Testing the largest local energy for a well between two plateaus

(a) A particle on the line has H = −d²/dx² + V with V = 20 tanh⁴x − (1/4) tanh x (ħ²/2m = 1). E₀ is its lowest energy. Put t = tanh x ∈ (−1, 1), so that t′ = 1 − t² and V = 20t⁴ − t/4, which tends to 81/4 on the left and 79/4 on the right. Let φ > 0 have −φ′/φ = W, where W = 4t. Prove or refute the claim E₀ ≤ sup Hφ/φ.
(b) A particle on the line has H = −d²/dx² + V with V = 20 tanh⁴x − (1/2) tanh x (ħ²/2m = 1). Put t = tanh x ∈ (−1, 1), so that t′ = 1 − t² and V = 20t⁴ − t/2, which tends to 41/2 on the left and 39/2 on the right. The rest is as in (a).
(c) A particle on the line has H = −d²/dx² + V with V = 20 tanh⁴x − 4 tanh x (ħ²/2m = 1). Put t = tanh x ∈ (−1, 1), so that t′ = 1 − t² and V = 20t⁴ − 4t, which tends to 24 on the left and 16 on the right. Let φ > 0 have −φ′/φ = W, where W = 4t − 1/2. The rest is as in (a).

Bounds are rounded outwards (lower ones down, upper ones up). Gaps and percentages come from the rounded numbers as printed.

(a) The local energy is U = Hφ/φ = V + W′ − W². Here
  W′ = 4 − 4t² and W² = 16t²
  U = 20t⁴ − 20t² − t/4 + 4
  17/4 − U = −20t⁴ + 20t² + t/4 + 1/4 = (t + 1)[20t²(1 − t) + 1/4] ≥ 0
so sup U ≤ 17/4 = 4.25. As W runs from −4 to 4, φ decays and its energy is an average of U, and the claim is true.

The other half of Barta's inequality, E₀ ≥ inf U, holds for any other W too, and needs no decay. With W = bt³ + at, U = −b²t⁶ + (−2ab − 3b + 20)t⁴ + (−a² − a + 3b)t² − t/4 + a, and inf U is largest near a = 2.17 and b = 2.04. For W = 2t³ + 13t/6,
  W′ = −6t⁴ + 23t²/6 + 13/6 and W² = 4t⁶ + 26t⁴/3 + 169t²/36
  U = −4t⁶ + 16t⁴/3 − 31t²/36 − t/4 + 13/6
  U − 523/256 = −4t⁶ + 16t⁴/3 − 31t²/36 − t/4 + 95/768 = (t − 3/8)²[(t + 3/8)²[4(t + 1)(1 − t) + 5/24] + 907/4608] + (629/3072)(t − 1/4)² ≥ 0
so E₀ ≥ 523/256 > 2.042.

Upper bound. Take ψ = χ = sech³x, so that ψ′/χ = −3t. Averaging over the normalized χ², (n + 6)⟨tⁿ⁺¹⟩ = n⟨tⁿ⁻¹⟩, so ⟨t⟩ = 0, ⟨t²⟩ = 1/7 and ⟨t⁴⟩ = 1/21. Then
  kinetic = ⟨9t²⟩ = 9/7
  potential = ⟨20t⁴ − t/4⟩ = 20/21
and E₀ ≤ 9/7 + 20/21 = 47/21 < 2.239.

So 2.042 ≤ E₀ ≤ 2.239, a gap of 8.8% of the zero-point energy (2.24). Numerically (uncertified) E₀ ≈ 2.2111. On the same scale the lower bound misses it by 7.5%, and the upper bounds 4.250 and 2.239 by 91% and 1.2%.

(b) Here
  W′ = 4 − 4t² and W² = 16t²
  U = 20t⁴ − 20t² − t/2 + 4
  9/2 − U = −20t⁴ + 20t² + t/2 + 1/2 = (t + 1)[20t²(1 − t) + 1/2] ≥ 0
so sup U ≤ 9/2 = 4.5. As W runs from −4 to 4, φ decays and its energy is an average of U, and the claim is true.

With W = kt³ + bt + a, U = −k²t⁶ + (−2bk − 3k + 20)t⁴ − 2akt³ + (−b² − b + 3k)t² − (2ab + 1/2)t + b − a², and inf U is largest near a = −0.101, b = 2.22 and k = 1.97. For W = 48t³/25 + 56t/25 − 1/10,
  W′ = −144t⁴/25 + 88t²/25 + 56/25 and W² = 2304t⁶/625 + 5376t⁴/625 − 48t³/125 + 3136t²/625 − 56t/125 + 1/100
  U = −2304t⁶/625 + 3524t⁴/625 + 48t³/125 − 936t²/625 − 13t/250 + 223/100
  U − 21/10 = (t − 3/8)²[(t + 5/12)²[(t + 1)(2496/625 − 2304t/625) + 6734/24625] + (24642/123125)(t + 188/333)²] + (97t/8000 + 5393/320000) ≥ 0
so E₀ ≥ 21/10 = 2.1.

Upper bound. Take ψ = χ = sech³x, so that ψ′/χ = −3t. Averaging over the normalized χ², (n + 6)⟨tⁿ⁺¹⟩ = n⟨tⁿ⁻¹⟩, so ⟨t⟩ = 0, ⟨t²⟩ = 1/7 and ⟨t⁴⟩ = 1/21. Then
  kinetic = ⟨9t²⟩ = 9/7
  potential = ⟨20t⁴ − t/2⟩ = 20/21
and E₀ ≤ 9/7 + 20/21 = 47/21 < 2.239.

So 2.100 ≤ E₀ ≤ 2.239, a gap of 6.1% of the zero-point energy (2.27). Numerically (uncertified) E₀ ≈ 2.2057. On the same scale the lower bound misses it by 4.7%, and the upper bounds 4.500 and 2.239 by 101% and 1.5%.

(c) Here
  W′ = 4 − 4t² and W² = 16t² − 4t + 1/4
  U = 20t⁴ − 20t² + 15/4
  15/4 − U = 20t² − 20t⁴ = 20t²(1 − t²) ≥ 0
so sup U ≤ 15/4 = 3.75. As W runs from −9/2 to 7/2, φ decays and its energy is an average of U, and the claim is true.

With W = kt³ + bt + a, U = −k²t⁶ + (−2bk − 3k + 20)t⁴ − 2akt³ + (−b² − b + 3k)t² − (2ab + 4)t + b − a², and inf U is largest near a = −0.714, b = 2.34 and k = 1.69. For W = 5t³/3 + 7t/3 − 2/3,
  W′ = −5t⁴ + 8t²/3 + 7/3 and W² = 25t⁶/9 + 70t⁴/9 − 20t³/9 + 49t²/9 − 28t/9 + 4/9
  U = −25t⁶/9 + 65t⁴/9 + 20t³/9 − 25t²/9 − 8t/9 + 17/9
  U − 27/20 = (t − 9/20)²[(t + 3/4)²[(t + 1)(40/9 − 25t/9) + 1/36] + (1/8)(t + 23/90)² + 8503/518400] + (1/2)(t − 1/6)² + (1573t/576000 + 5433/512000) ≥ 0
so E₀ ≥ 27/20 = 1.35.

Upper bound. Take ψ = χ = e^(x/2) sech³x, so that ψ′/χ = 1/2 − 3t. Averaging over the normalized χ², (n + 6)⟨tⁿ⁺¹⟩ = n⟨tⁿ⁻¹⟩ + ⟨tⁿ⟩, so ⟨t⟩ = 1/6, ⟨t²⟩ = 1/6 and ⟨t⁴⟩ = 1/16. Then
  kinetic = ⟨9t² − 3t + 1/4⟩ = 3/2 − 1/2 + 1/4 = 5/4
  potential = ⟨20t⁴ − 4t⟩ = 5/4 − 2/3 = 7/12
and E₀ ≤ 5/4 + 7/12 = 11/6 < 1.84.

So 1.35 ≤ E₀ ≤ 1.84, a gap of 17% of the zero-point energy (2.87). Numerically (uncertified) E₀ ≈ 1.767. On the same scale the lower bound misses it by 15%, and the upper bounds 3.75 and 1.84 by 69% and 2.5%.